Ising model on the ABC-stacked triangular lattice, with J₁, J₂, Y and h

The infinite ABC-stacked triangular lattice consists of the integer points (x, y, z) with x − y ≡ z mod 3, with metric R² = x² + xy + y² + 4z². Each site has a spin σ = ±1, and H = Σ J σᵢσⱼ + Σ Y σᵢσⱼσₖσₗ − Σ h σᵢ, counting each pair once, with couplings labelled by symmetry class. Y acts on every image of the tetrahedron (2,−1,0), (0,0,0), (1,1,0), (1,0,1) (2 per site).

class | R² | example | pairs per site
1 | 3 | (0,0,0) to (1,1,0) | 3
2 | 5 | (0,0,0) to (1,0,1) | 3

Bound the ground-state energy per site, E₀, for (J₁, J₂, Y, h) = (4, 1, −1, 1), (5, 1, −1, 14) and (3, 1, 1, 11).

With spatial averages M = ⟨σ⟩, C = ⟨σᵢσⱼ⟩ and U = ⟨σᵢσⱼσₖσₗ⟩, the energy per site is E = 3J₁C₁ + 3J₂C₂ + 2YU − hM. An inequality that holds in every state of a small cluster can be averaged over all the cluster's symmetry images. That makes it a linear constraint on these moments in any configuration, periodic or not. Below, a, b, c, … are the values on a cluster's sites, in order, and brackets give the classes of their pairs. Each step adds a constraint that the last optimum violates, and minimizes E again. The steps were picked from a wider search, with the final certificate known.

For (4, 1, −1, 1), E = −M + 12C₁ + 3C₂ − 2U. Term by term, E ≥ −18 at the moments (M, C₁, C₂, U) = (1, −1, −1, 1).
On the pair a (0,0,0), b (1,0,1) [in class 2], L₁ = ⟨(1−a)(1−b)⟩ = 1 − 2M + C₂ ≥ 0. It was −2 at the last optimum; now linear programming gives E ≥ −17 at (0, −1, −1, 1).
On the equilateral triangle a (2,−1,0), b (0,0,0), c (1,1,0) [all pairs in class 1], ⟨(a+b+c)²⟩ = 3 + 6C₁ ≥ 1, as the sum is odd, so L₂ = 1 + 3C₁ ≥ 0. It was −2; now E ≥ −9 at (0, −1/3, −1, 1).
On (0,0,0), (1,1,0), (1,0,1) [ab in class 1; ac, bc in 2], (a+b+c)² ≥ 1 gives L₃ = 1 + C₁ + 2C₂ ≥ 0. It was −4/3; now E ≥ −22/3 at (1/3, −1/3, −1/3, 1).
On the tetrahedron a (2,−1,0), b (0,0,0), c (1,1,0), d (1,0,1) [ab, ac, bc in 1; ad, bd, cd in 2], ⟨(a+b+c+d−1)²⟩ = 5 − 8M + 6C₁ + 6C₂ ≥ 1, so L₄ = 2 − 4M + 3C₁ + 3C₂ ≥ 0. It was −4/3; now E ≥ −7 at (0, −1/3, −1/3, 1).
The certificate is E + 7 = (27/8)L₂ + (9/8)L₃ + (1/4)L₄ + 2(1 − U), in which no term is negative. From above, a search of periodic cells suggests σ = −1 only where y ≡ 0 mod 2 (2-site cell). Per cell 4 of 6 and 4 of 6 pairs are antiparallel, which matches the optimum, so E₀ = −7.
Relative to the ordering energy (a uniformly random configuration’s energy minus this one’s), 7, the gap went 157%, 143%, 29%, 4.8%, 0, and dropping one constraint reopens it to 96% (L₂), 21% (L₃) or 4.8% (L₄). For general couplings the multipliers are (8J₁ − 4J₂ − h)/8 on L₂, (12J₂ − 3h)/8 on L₃, h/4 on L₄ and −2Y on (1 − U). Varying Y alone, the proof holds for Y ≤ 0.

For (5, 1, −1, 14), E = −14M + 15C₁ + 3C₂ − 2U. With L₁ to L₄, E ≥ −18 at (1, −1/3, 1, 1).
On (0,0,0), (1,1,0) [in class 1], L₅ = ⟨(1−a)(1−b)⟩ = 1 − 2M + C₁ ≥ 0. It was −4/3; now E ≥ −34/3 at (1/3, −1/3, 1/9, 1).
On the tetrahedron a (2,−1,0), b (0,0,0), c (1,1,0), d (1,0,1) [ab, ac, bc in 1; ad, bd, cd in 2; abcd in U], ⟨(1−a)(1−b)(1−c)(1+d) + (1+a)(1+b)(1+c)(1−d)⟩ = 2 + 6C₁ − 6C₂ − 2U, so L₆ = 1 + 3C₁ − 3C₂ − U ≥ 0. It was −4/3; now E ≥ −9 at (1/2, 0, 0, 1).
On the tetrahedron a (2,−1,0), b (0,0,0), c (1,1,0), d (1,0,1), add these lines, whose means follow the arrows:
  −2(a + b + c + d) → −8M
  ab + ac + bc → 3C₁
  ad + bd + cd → 3C₂
  −abcd → −U
Over 2⁴ states the least sum is −3, so L₇ = 3 − 8M + 3C₁ + 3C₂ − U ≥ 0. It was −2; now E ≥ −26/3 at (1/3, −1/3, 1/9, −1/3).
The certificate is E + 26/3 = (8/3)L₄ + L₅ + (11/6)L₆ + (1/6)L₇. Take σ = −1 only where y ≡ 0 mod 3 (3-site cell). Per cell 6 of 9 and 4 of 9 pairs are antiparallel, which matches the optimum, so E₀ = −26/3.
Relative to the ordering energy, 26/3, the gap went 108%, 31%, 3.8%, 0, and dropping one constraint reopens it to 3.8% (L₅), 15% (L₆) or 3.8% (L₇). Dropping just L₄ costs nothing. The simpler choice of σ = −1 only where y ≡ 0 mod 2 (2-site cell) has moments (0, −1/3, −1/3, 1), so the certificate's nonzero term is L₅ = 2/3, and it lies 2/3 above the lower bound.

For (3, 1, 1, 11), E = −11M + 9C₁ + 3C₂ + 2U. With L₁ to L₇, E ≥ −25/3 at (1/3, −1/3, 1/9, −1).
On the sites of L₆, ⟨(1−a)(1−b)(1−c)(1−d) + (1+a)(1+b)(1+c)(1+d)⟩ = 2 + 6C₁ + 6C₂ + 2U, so L₈ = 1 + 3C₁ + 3C₂ + U ≥ 0. It was −2/3; now E ≥ −23/3 at (1/3, −1/3, 1/3, −1).
On the sites of L₇, add:
  2d − 2(a + b + c) → −4M
  ab + ac + bc → 3C₁
  −(ad + bd + cd) → −3C₂
  abcd → U
Over 2⁴ states the least sum is −3, so L₉ = 3 − 4M + 3C₁ − 3C₂ + U ≥ 0. It was −4/3; now E ≥ −15/2 at (1/2, 0, 0, −1).
The certificate is E + 15/2 = (7/8)L₇ + (9/8)L₈ + L₉ + (3/4)(1 + U). Take σ = −1 only at (0,0,0), with periods (2,0,−1), (2,−2,1), (0,2,1) (4-site cell). Per cell 6 of 12 and 6 of 12 pairs are antiparallel, which matches the optimum, so E₀ = −15/2.
Relative to the ordering energy, 15/2, the gap went 11%, 2.2%, 0, and dropping one constraint reopens it to 3.3% (L₈) or 2.2% (L₉). Dropping just L₇ costs nothing. For general couplings the multipliers are (2J₂ + h − 2J₁)/8 on L₇, (6J₁ + 2J₂ − h)/8 on L₈, (J₁ − J₂)/2 on L₉ and (2J₂ + 8Y + h − 6J₁)/4 on (1 + U). Varying h alone, the proof holds for 8 ≤ h ≤ 20. Below 8 the structure is beaten by σ = −1 only where y ≡ 0 mod 3 (3-site cell), with moments (1/3, −1/3, 1/9, −1/3).

The searches whose results were kept took 0.9 s.